Testing the harmonic approximation for a Mie (8, 4) potential in three dimensions

A particle in three dimensions has H = −∇² + V with V = 400/r⁸ − 800/r⁴ (ħ²/2m = 1). E₀ is its lowest energy. Let C be the estimate of E₀ from the harmonic approximation at the minimum of V. Prove or refute the claim E₀ ≥ C.

Bounds are rounded outwards (lower ones down, upper ones up). Gaps and percentages come from the rounded numbers as printed.

The ground state has no node, so work among radial states. Here ∇²ψ = ψ″ + 2ψ′/r, with weight r².

V has its least value −400 at r = 1, where its second derivative in r is 12800. So C = −400 + 80 = −320.

Take ψ = φ = r^(79/2) e^(−37r²/2), so that ψ′/φ = 79/(2r) − 37r. Averaging over the normalized φ², ⟨rⁿ⁺²⟩/⟨rⁿ⟩ = (n + 82)/74, so ⟨1/r⁸⟩ = 50653/59280, ⟨1/r⁴⟩ = 1369/1560, ⟨1/r²⟩ = 37/40 and ⟨r²⟩ = 41/37. Then
  kinetic = ⟨1369r² − 2923 + 6241/(4r²)⟩ = 1517 − 2923 + 230917/160 = 5957/160
  potential = ⟨−800/r⁴ + 400/r⁸⟩ = −27380/39 + 253265/741 = −6845/19
and E₀ ≤ 5957/160 − 6845/19 < −323.0. That is less than C, so the claim is false.

A valid lower bound. For real W(r), integrating ‖ψ′ + Wψ‖² by parts gives H = A†A + U, with A = d/dr + W and U = V + div W − W², where div W = W′ + 2W/r (it is enough to treat ψ that vanish near r = 0). As A†A ≥ 0, E₀ ≥ inf U, and a number lies under U if the difference can be written with no negative term. With W = b + a/r⁴, U = −b² + 2b/r − (2ab + 800)/r⁴ − 2a/r⁵ + (400 − a²)/r⁸, and inf U is largest near a = −19.5 and b = 18.1. For W = 361/20 − 39/(2r⁴),
  div W = 361/(10r) + 39/r⁵ and W² = 130321/400 − 14079/(20r⁴) + 1521/(4r⁸)
  U = −130321/400 + 361/(10r) − 1921/(20r⁴) + 39/r⁵ + 79/(4r⁸)
  r⁸(U + 1636/5) = 559r⁸/400 + 361r⁷/10 − 1921r⁴/20 + 39r³ + 79/4 = (r − 1)²(559r⁶/400 + 7779r⁵/200 + 30557r⁴/400 + 11389r³/100 + 4427r²/80 + 7157r/200 + 93/400) + 16(r − 883/800)² + 1011/40000 ≥ 0
so E₀ ≥ −1636/5 = −327.2.

So −327.2 ≤ E₀ ≤ −323.0, a gap of 5.6% of the zero-point energy (75.1). Numerically (uncertified) E₀ ≈ −324.91. On the same scale the lower bound misses it by 3.0%, and the upper by 2.5%. C = −320 lies above the numerical E₀ by 6.5% of that scale.